Casimir bounds for a Heisenberg magnet in a field on an infinite decorated chain of four sites per cell

Site i has spin sᵢ and spin vector Sᵢ (ħ = 1). H is the sum of h over all shifts of the site numbers by multiples of 4. Enclose the ground-state energy per cell, e₀, for
  (a) h = 3S₁·S₄ + S₂·S₄ + 3S₂·S₇ + S₃·S₄ + 3S₃·S₇ − 6(S₁ᶻ + S₂ᶻ + S₃ᶻ + S₄ᶻ), with all spins 1/2
  (b) h = −S₁·S₄ + 3S₂·S₄ + 3S₂·S₇ + S₃·S₄ + 3S₃·S₇ − 5(S₁ᶻ + S₂ᶻ + S₃ᶻ + S₄ᶻ), with all spins 1/2

Bounds are rounded outwards (lower ones down, upper ones up). Percentages come from the rounded numbers as printed.

(a) Giving each term its own lowest eigenvalue, e₀ ≥ −81/4. Larger blocks can do better, and the addition of angular momenta solves some of them. Translates of a term count as the same term.

If the spins of two groups of sites add up to p ≥ q, the scalar product of their spin vectors is at least −q(p + 1). Two groups of sites whose spins add up to p and q have, at total spin S, a scalar product of at least [S(S+1) − p(p+1) − q(q+1)]/2. When a block's field μ equals one of its allowed values of S, S(S+1)/2 − μS is least there. Allowing single bonds to take shares of the field, write h as the sum of the left sides in
  3(−S₁ᶻ) ≥ −3/2
  2(−S₂ᶻ) ≥ −1
  −S₄ᶻ ≥ −1/2
  3[S₁·S₄ − (S₁ + S₄)ᶻ] ≥ 3[(2 − 2·(3/4))/2 − 1] = −9/4
  S₂·S₄ − (S₂ + S₄)ᶻ ≥ (2 − 2·(3/4))/2 − 1 = −3/4
  3[S₂·S₇ − (S₂ + S₇)ᶻ] ≥ −9/4
  2S₇·S₃ ≥ −2·(1/2)·(3/2) = −3/2
  S₇·S₃ − (S₃ + S₇)ᶻ ≥ −3/4
  S₃·S₄ − (S₃ + S₄)ᶻ ≥ −3/4
The shared terms add up: −3 − 3 = −6 for S₁ᶻ; −2 − 1 − 3 = −6 for S₂ᶻ; −1 − 3 − 1 − 1 = −6 for S₄ᶻ; −3 − 1·2 − 1 = −6 for S₃ᶻ; 2 + 1 = 3 for S₃·S₇. So e₀ ≥ −45/4 = −11.25.

Allowing stars (a site with some of its neighbours), write h as the sum of the left sides in
  (1/4)(−S₂·S₄) ≥ −1/16
  (19/8)(−S₁ᶻ) ≥ −19/16
  (7/8)(−S₄ᶻ) ≥ −7/16
  (7/4)[S₁·S₄ − (S₁ + S₄)ᶻ] ≥ (7/4)[(2 − 2·(3/4))/2 − 1] = −21/16
  (3/4)[S₂·S₇ − (S₂ + S₇)ᶻ] ≥ (3/4)[(2 − 2·(3/4))/2 − 1] = −9/16
  (5/4)[S₇·(S₂ + S₃) − (3/2)(S₂ + S₃ + S₇)ᶻ] ≥ (5/4)[(15/4 − 3/4 − 2)/2 − 9/4] = −35/16
  S₇·(S₂ + S₈) − (3/2)(S₂ + S₇ + S₈)ᶻ ≥ (15/4 − 3/4 − 2)/2 − 9/4 = −7/4
  (7/8)S₇·(S₃ + S₁₁) ≥ −(7/8)·(1/2)·2 = −7/8
  (5/4)[S₄·(S₁ + S₂) − (3/2)(S₁ + S₂ + S₄)ᶻ] ≥ −35/16
Here −1/4 + 5/4 = 1 for S₂·S₄; −19/8 − 7/4 − (5/4)·(3/2) = −6 for S₁ᶻ; −7/8 − 7/4 − 1·(3/2) − (5/4)·(3/2) = −6 for S₄ᶻ; 7/4 + 5/4 = 3 for S₁·S₄; 3/4 + 5/4 + 1 = 3 for S₂·S₇; −3/4 − (5/4)·(3/2) − 1·(3/2) − (5/4)·(3/2) = −6 for S₂ᶻ; −3/4 − (5/4)·3 − 1·(3/2) = −6 for S₃ᶻ; 5/4 + (7/8)·2 = 3 for S₃·S₇. So e₀ ≥ −169/16 = −10.5625. Allowing bipartite blocks (two groups with every bond between them) gains nothing.

For an upper bound, take the state, repeated every eight sites, with
  S₂ + S₁₁ (spin 1) and S₇ coupled to spin 1/2 up, with scalar product −1 and ⟨S₂ᶻ⟩ = ⟨S₁₁ᶻ⟩ = 1/3, ⟨S₇ᶻ⟩ = −1/6
  S₁ᶻ = S₄ᶻ = S₅ᶻ = S₆ᶻ = S₈ᶻ = 1/2
In a group of sites at its largest spin p, Sᵢ acts as sᵢ/p times the group's spin, and an inner bond gives sᵢsⱼ. The moments follow from a rule: if spins p and q are coupled to total spin S with Sᶻ = S, the first has the mean z component [S(S+1) + p(p+1) − q(q+1)]/(2S + 2). A bond between separate factors of the state gives ⟨Sᵢᶻ⟩⟨Sⱼᶻ⟩. Two cells give e₀ ≤ [3·(1/2)·(1/2) + (1/3)·(1/2) + 3·(−1/2) + (1/3)·(1/2) + 3·(1/3)·(−1/6) + 3·(1/2)·(1/2) + 1/4 + 3·(1/2)·(1/3) + (−1/6)·(1/2) + 3·(−1/2) − 6·3]/2 = −28/3 ≤ −9.3333.

Hence −10.5625 ≤ e₀ ≤ −9.3333, a gap of 13% of the trial energy's depth below the spectrum's mean (at 0). A ring of 12 sites gives −9.594 (uncertified).

(b) Term by term, e₀ ≥ −71/4.

Allowing single bonds to take shares of the field, write h as the sum of the left sides in
  −S₁·S₄ ≥ −1/4
  5(−S₁ᶻ) ≥ −5/2
  −S₄ᶻ ≥ −1/2
  3[S₂·S₄ − (S₂ + S₄)ᶻ] ≥ −9/4
  S₂·S₇ ≥ −(1/2)·(3/2) = −3/4
  2[S₂·S₇ − (S₂ + S₇)ᶻ] ≥ 2[(2 − 2·(3/4))/2 − 1] = −3/2
  2S₇·S₃ ≥ −3/2
  S₇·S₃ − (S₃ + S₇)ᶻ ≥ −3/4
  S₃·S₄ − (S₃ + S₄)ᶻ ≥ −3/4
Here −1 − 3 − 1 = −5 for S₄ᶻ; −3 − 2 = −5 for S₂ᶻ; 1 + 2 = 3 for S₂·S₇; −2 − 1·2 − 1 = −5 for S₃ᶻ; 2 + 1 = 3 for S₃·S₇. So e₀ ≥ −43/4 = −10.75.

Allowing stars, write h as the sum of the left sides in
  −S₁·S₄ ≥ −1/4
  5(−S₁ᶻ) ≥ −5/2
  2[S₂·S₄ − (S₂ + S₄)ᶻ] ≥ −3/2
  S₇·S₃ − (S₃ + S₇)ᶻ ≥ −3/4
  S₂·(S₄ + S₇) − (3/2)(S₂ + S₄ + S₇)ᶻ ≥ −7/4
  S₇·(S₂ + S₈) − (3/2)(S₂ + S₇ + S₈)ᶻ ≥ −7/4
  S₇·(S₂ + S₃ + S₁₁) ≥ −(1/2)·(5/2) = −5/4
Here 2 + 1 = 3 for S₂·S₄; −2 − 1·(3/2) − 1·(3/2) = −5 for S₂ᶻ, S₄ᶻ; 1 + 1·2 = 3 for S₃·S₇; −1·2 − 1·(3/2) − 1·(3/2) = −5 for S₃ᶻ; 1 + 1 + 1 = 3 for S₂·S₇. So e₀ ≥ −39/4 = −9.75. Allowing bipartite blocks gains nothing.

For an upper bound, take the state, repeated every eight sites, with
  S₆ + S₇ (spin 1) and S₁₁ coupled to spin 1/2 up, with scalar product −1 and ⟨S₆ᶻ⟩ = ⟨S₇ᶻ⟩ = 1/3, ⟨S₁₁ᶻ⟩ = −1/6
  S₁ᶻ = S₂ᶻ = S₄ᶻ = S₅ᶻ = S₈ᶻ = 1/2
Two cells give e₀ ≤ [−(1/2)·(1/2) + 3·(1/2)·(1/2) + 3·(1/2)·(1/3) + (−1/6)·(1/2) + 3·(−1/6)·(1/3) − (1/2)·(1/2) + 3·(1/3)·(1/2) + 3·(−1/2) + (1/3)·(1/2) + 3·(−1/2) − 5·3]/2 = −101/12 ≤ −8.4166.

Hence −9.75 ≤ e₀ ≤ −8.4166, a gap of 16% of the trial energy's depth below the spectrum's mean (at 0). A ring of 12 sites gives −8.481.